Error bounds on the dipole moment μ_z of H₂NBeH

H₂NBeH is planar (yz), with N–Be–H′ in that order along the twofold axis z. It has N–H = 1.02 Å, N–Be = 1.50 Å, Be–H′ = 1.33 Å and ∠HNBe = 126°. Ĥ is the Coulomb Hamiltonian of 8 electrons (6 more are frozen) in 9 orbitals: 1b₂² 4a₁² 5a₁² 1b₁² of Hartree–Fock (RHF) in cc-pVDZ, and the lowest 5 of the 6 virtual combinations closest to the ANO-RCC-MB space. Its rounded integrals define a finite-basis problem, not the continuum one. Energies are in mEh, with totals counted from E(RHF) = −70.861 Eh. The Fock levels are 1b₂ −621 (60% on N), 4a₁ −571 (70% on N), 5a₁ −450 (53% on H′), 1b₁ −392 (87% on N), 2b₂ 158 (96% on Be), 2b₁ 216 (87% on Be), 6a₁ 326 (59% on Be), 7a₁ 580 (41% on H) and 3b₂ 657 (58% on H). Percentages are uncertified weights of orbitals on sets of like atoms and, below, of vectors in excitations i → a of the RHF determinant (only the largest are listed).

ψ is the lowest of 1408 ¹A₁ states (in C₂v), and A is the dipole moment μ_z, Σqz over all charges q, about the centre of nuclear charge (in D). Operators are projected on these states. Enclose ⟨A⟩ in ψ from the means E, a and standard deviations σ, Δ of Ĥ, A in trial states φ: configuration interaction truncated by excitation rank. A sharp floor under the second level may be used. Bounds are rounded outwards. Widths are taken from the printed bounds; other table entries, intermediate steps and diagnostics use unrounded values.

As an exception, ratios quoted in the text come from the printed numbers. Bounds on sin θ and the margin after ± are rounded up, and the worst-case cos θ down.

The one-electron matrix of A has the rounded eigenvalues −10.62, −5.05, −4.91, −4.7, 1.44, 2.42, 2.67, 4.85, 5.84, and the frozen electrons add 2.47. Filling the unrounded ones from either end with 4 pairs gives A₋ = −48.2 ≤ A ≤ A₊ = 34.1. Shell by shell, RHF gives 2.467 (frozen electrons) + 2×3.718 (1b₂) + 2×1.878 (4a₁) − 2×9.701 (5a₁) + 2×2.058 (1b₁) ≈ −1.63. The determinant's Δ² = 2×2.03² (1b₁ → 2b₁) + 2×1.95² (5a₁ → 6a₁) + 2×1.51² (1b₂ → 3b₂) + 2×1.47² (4a₁ → 6a₁) + 2×1.27² (1b₂ → 2b₂) + 2×0.785² (5a₁ → 7a₁) + … ≈ 5.49², and its σ² = 256² is 26% 1b₂² → 3b₂², 15% 1b₂ 4a₁ → 7a₁ 3b₂ and 8.9% 1b₂ 1b₁ → 2b₁ 3b₂. The second ¹A₁ level (86% 1b₁ → 2b₁), rounded down, is β = 292. A verified Cholesky factorization of Ĥ − β plus a rank-one term proves that only ψ lies below it (this step needs the whole matrix, and is not timed below).

Write ψ = φ cos θ + χ sin θ, with χ ⊥ φ. Any admixture of levels above β adds to the spread of φ's energy, so (Temple, Eckart) tan θ ≤ σ/(β − E), which for CISD is 65.83/(292 + 41.9): at worst, sin θ = 0.1935 and cos θ = 0.9811. If B ⪰ 0 has mean b in φ, Cauchy–Schwarz gives ⟨B⟩ ≥ ⟨ψ|B|φ⟩²/b ≥ (b cos θ − Δ sin θ)²/b for a positive bracket (Weinhold). Here a = −1.89 and Δ = 5.513. For B = A + 48.2 the bracket is 46.31×0.9811 − 5.513×0.1935 = 44.37, so ⟨A⟩ ≥ −48.2 + 44.37²/46.31 ≈ −5.7. For B = 34.1 − A the bracket is 35.99×0.9811 − 5.513×0.1935 = 34.24, so ⟨A⟩ ≤ 34.1 − 34.24²/35.99 ≈ 1.6. Without Δ, the bound a ± (A₊ − A₋) sin θ = −1.89 ± 16.0 is 4.4 times as wide.

The same steps for each trial state, with the milliseconds taken to find it, give:
φ | dimension | ms | E | σ | a | Δ | sin θ ≤ | lower | upper
RHF | 1 | <0.1 | 0.0 | 256 | −1.63 | 5.49 | 0.659 | −27.1 | 19.0
CISD | 73 | 0.7 | −41.9 | 65.8 | −1.89 | 5.51 | 0.194 | −5.7 | 1.6
CISDT | 289 | 4 | −42.8 | 47.4 | −1.88 | 5.48 | 0.141 | −4.3 | 0.4
CISDTQ | 737 | 40 | −43.6 | 10.4 | −1.89 | 5.48 | 0.0312 | −2.28 | −1.51
CISDTQ5 | 1144 | 160 | −43.7 | 4.07 | −1.89 | 5.48 | 0.0122 | −2.03 | −1.75
CISDTQ56 | 1357 | 260 | −43.7 | 0.507 | −1.889 | 5.48 | 0.00152 | −1.906 | −1.872

The RHF value, −1.6253, is first excluded by CISDTQ5, and CISDTQ56 proves that correlation in this space lowers ⟨A⟩ by 0.246 to 0.281 D. ⟨A⟩ is negative, as CISDTQ is the first to prove. The width at CISDTQ56 is 13% of 0.264, the distance from RHF's −1.625 to the uncertified true −1.889.

Diagonalization (uncertified) gives E₀ = −43.66 and ⟨A⟩ = −1.8891, and locates the slack. For some of the trial states, the table compares the bound on sin θ that an exact E₀ would allow with the true value, and then shows what the error χ is made of and how much it changes ⟨A⟩:
φ | E − E₀ | Eckart's √((E − E₀)/(β − E₀)) | true sin θ | χ | unsigned cosine of χ and (A − a)φ | linear term, sin 2θ ⟨χ, Aφ⟩ | ⟨A⟩ − a
CISD | 1.8 | 0.074 | 0.031 | 55% triples | 0.016 | 0.0054 | 0.00011
CISDT | 0.83 | 0.050 | 0.019 | 90% quadruples | 0.041 | −0.0084 | −0.0092
CISDTQ | 0.029 | 0.0094 | 0.0029 | 82% 5-fold excitations | 0.0017 | 5.4×10⁻⁵ | −3.1×10⁻⁵
CISDTQ5 | 0.0044 | 0.0037 | 0.0011 | 97% 6-fold excitations | 0.0026 | −3.2×10⁻⁵ | −3.3×10⁻⁵
CISDTQ56 | 5.6×10⁻⁵ | 0.00041 | 0.00011 | 87% 7-fold excitations | 0.00099 | 1.2×10⁻⁶ | 1.1×10⁻⁶

At CISDT, the bound on sin θ is 7.4 times the truth: it allows for an error only 336 above E₀, while the root-mean-square excitation is 2550. For CISDT, (A − a)φ is 93% singles and χ mainly quadruples, and taking the two as parallel overstates the linear term 24-fold.

With CISDTQ56's sin θ ≤ 0.00152, other observables are bounded too:
observable | range | RHF | a | Δ | lower | upper
spatial extent, Σr² over the 8 active electrons, about the centre of nuclear charge (in a₀²) | [38.4, 114.1] | 65.534 | 65.826 | 8.09 | 65.801 | 65.851
N–H midpoint density, the density of all electrons halfway between those nuclei, averaged over the 2 such bonds (in a₀⁻³) | [0.155, 0.567] | 0.4 | 0.39902 | 0.0936 | 0.39873 | 0.39931

Varying N–Be, with new orbitals, CISDTQ56 gives:
N–Be | β − E | σ | sin θ ≤ | range | a | Δ | lower | upper
1.30 Å | 403 | 0.549 | 0.00137 | [−44.7, 31.4] | −2.513 | 5.24 | −2.528 | −2.498
1.50 Å | 336 | 0.507 | 0.00152 | [−48.2, 34.1] | −1.889 | 5.48 | −1.906 | −1.872
1.80 Å | 254 | 0.539 | 0.00213 | [−53.2, 37.4] | −0.893 | 5.85 | −0.918 | −0.867
2.00 Å | 209 | 0.620 | 0.00297 | [−57.1, 39.3] | −0.246 | 6.10 | −0.283 | −0.209

So ⟨A⟩ rises at each step from 1.30 Å to 2.00 Å.